Pairing of 25 active spin-½ atoms in shells of a circular trap: quasi-spin bounds

Above five frozen levels, the model keeps three levels at ε = 0, 1, 2 (in model units), with room for 6, 7, 8 time-reversed pairs. Of the 25 spin-½ atoms, one in level 1 stays unpaired (seniority 1), and its fixed energy 0 is left out. With p_j pairs in level j, and S₊ = Σ S_j₊ creating a pair in any state,
H = 2 p₂ + 4 p₃ − G S₊S₋, G = 0.05.
Bound the lowest energy E in this sector.

Bounds are rounded outwards (lower ones down, upper ones up), and the terms that go into them to the safe side. Gaps come from the printed numbers, unless stated otherwise.

Blocking leaves Ω = 5, 7, 8 places for 12 pairs. The levels are quasi-spins 5/2, 7/2, 4, with S_j₊S_j₋ = p_j(Ω_j − p_j + 1). The Fermi sea p = (5, 7, 0) gives E ≤ 14 − 0.05·(5·1 + 7·1) = 13.4. The total quasi-spin is ≤ 10, so its Casimir gives S₊S₋ ≤ 12·9 = 108 and E ≥ 14 − 0.05·108 = 8.6. The state φ that attains 108 fills each level to 3/5, and has energy (3/5)·46 − 5.4 ≤ 22.2000.

Barta. No off-diagonal element of H is positive, so E is at least the least local energy Hψ/ψ of any ψ > 0. With the amplitude Π x_j^p_j on each placement of the 12 pairs, Hψ/ψ = Σ 2ε_j p_j − G[12 + (Σ p_j/x_j)(Σ (Ω_j − p_j) x_j)]. For x = 1, 0.55, 0.11, the five lowest of the 38 fillings p and the highest are
(5, 7, 0): 14 − 0.05·(12 + (195/11)·0.88) ≥ 12.6200
(4, 0, 8): 32 − 0.05·(12 + 76.72728·4.85) ≥ 12.7936
(0, 4, 8): 40 − 0.05·(12 + 80·6.65) ≥ 12.8000
(3, 1, 8): 34 − 0.05·(12 + 77.54546·5.3) ≥ 12.8504
(1, 3, 8): 38 − 0.05·(12 + 79.18182·6.2) ≥ 12.8536
(1, 7, 4): 30 − 0.05·(12 + 50.09091·4.44) ≥ 18.2798
So E ≥ 12.6200.

Two-level pieces. Write H as a sum of two pieces, each with one step of the spectrum and a share of G, so that E is at least the sum of their minima. With q pairs above level k, a piece is tridiagonal in q, for two quasi-spins that Perron–Frobenius makes maximal.
k | piece | quasi-spins | q | lowest ≥
1 | 2 q − 0.00005 S₊S₋ | 5/2, 15/2 | 7 to 12 | 13.99659
2 | 2 q − 0.04995 S₊S₋ | 6, 4 | 0 to 8 | −0.83806
Piece 1 has diagonal (13.9966, 15.9964, 17.9964, 19.9966, 21.997, 23.9976) and off-diagonal −0.00005·(√320, √504, √540, √440, √240). Shifted by −13.99659, its pivots are 1.00×10⁻⁵, 1.92, 4.00, 6.00, 8.00, 10 > 0.
Summing both, E ≥ 13.1585.

Pair vibrations (RPA). Close the lowest two levels, with twelve pairs and energy 14. Let b = S_j₋/√Ω_j above and S_j₊/√Ω_j below. Then b†b is at most the number of excitations and [b, b†] ≤ 1, so Bogoliubov's sum of squares for true bosons, if stable, still bounds H from below. The modes solve
5/z + 7/(z − 2) + 8/(4 − z) = 1/0.05.
At z = 2.56046 the left side is at most 1.95278 + 12.48975 + 5.55734 < 1/0.05, so this chemical potential is stable, and the roots below that are ≤ 0.22904 and 2.56046. Their shifts from the closed levels give the zero-point energy, so E ≥ 14 − (0.22904 − 0) − (2.56046 − 2) ≥ 13.2105.

Cauchy–Schwarz. Here the hole ordering S₊S₋ = S₋S₊ + 4 does better. With weights w = 0.07, 0.222, 0.708 of sum 1, S₋S₊ ≤ Σ S_j₋S_j₊/w_j, so H ≥ Σ f_j(p_j) − 0.2 with convex f_j:
f₁ = −(0.05/0.07)(p + 1)(5 − p), increments −2.1429, −0.7143, 0.7143, 2.1429, 3.5714
f₂ = 2 p − (0.05/0.222)(p + 1)(7 − p), increments 0.8739, 1.3243, 1.7748, 2.2252, 2.6757, 3.1261, 3.5766
f₃ = 4 p − (0.05/0.708)(p + 1)(8 − p), increments 3.5763, 3.7175, 3.8588, 4.0000, 4.1412, 4.2825, 4.4237, 4.5650
The 12 smallest increments end at 3.5763 (next: 3.5766) and give p = (5, 6, 1), so E ≥ 0 + 10.42342 + 3.01129 − 0.2 ≥ 13.2347.

The projected BCS state (S₁₊ + 0.46 S₂₊ + 0.02 S₃₊)¹²|blocked⟩/12! has a squared norm of about 2.14×10⁻⁵, the t¹² coefficient of (1 + t)⁵ (1 + 0.2116 t)⁷ (1 + 0.0004 t)⁸. It has ⟨p⟩ ≈ 4.99, 6.90, 0.114 and, from unrounded values, Σ 2ε_j⟨p_j⟩ ≤ 14.257021 and ⟨S₊S₋⟩ ≥ 20.203626, so E ≤ 14.257021 − 0.05·20.203626 ≤ 13.24684. Barta's least and greatest local energies Hψ/ψ for a converged ψ > 0 (38 components, 10 ms) give 13.24178 ≤ E ≤ 13.24179, with ⟨p⟩ ≈ 4.98, 6.89, 0.121. That upper bound is a gain of 0.15821 on the sea, of which this projected state misses 3.2%.

The column G = 0.05 gives the gap from each lower bound above to 13.24179, as a share of that gain. The other two use their own gains, and retuned, unrounded bounds.
method | G = 0.0125 | G = 0.05 | G = 0.2 | time
Casimir | 18219% | 2934% | 123% | <1 ms
Barta | 633% | 393% | 14% | 40 ms
two-level pieces | 31% | 53% | 11% | 10 ms
bosons | 1.4% | 20% | 62% | 20 ms
Cauchy–Schwarz | 0.061% | 4.5% | 29% | 40 ms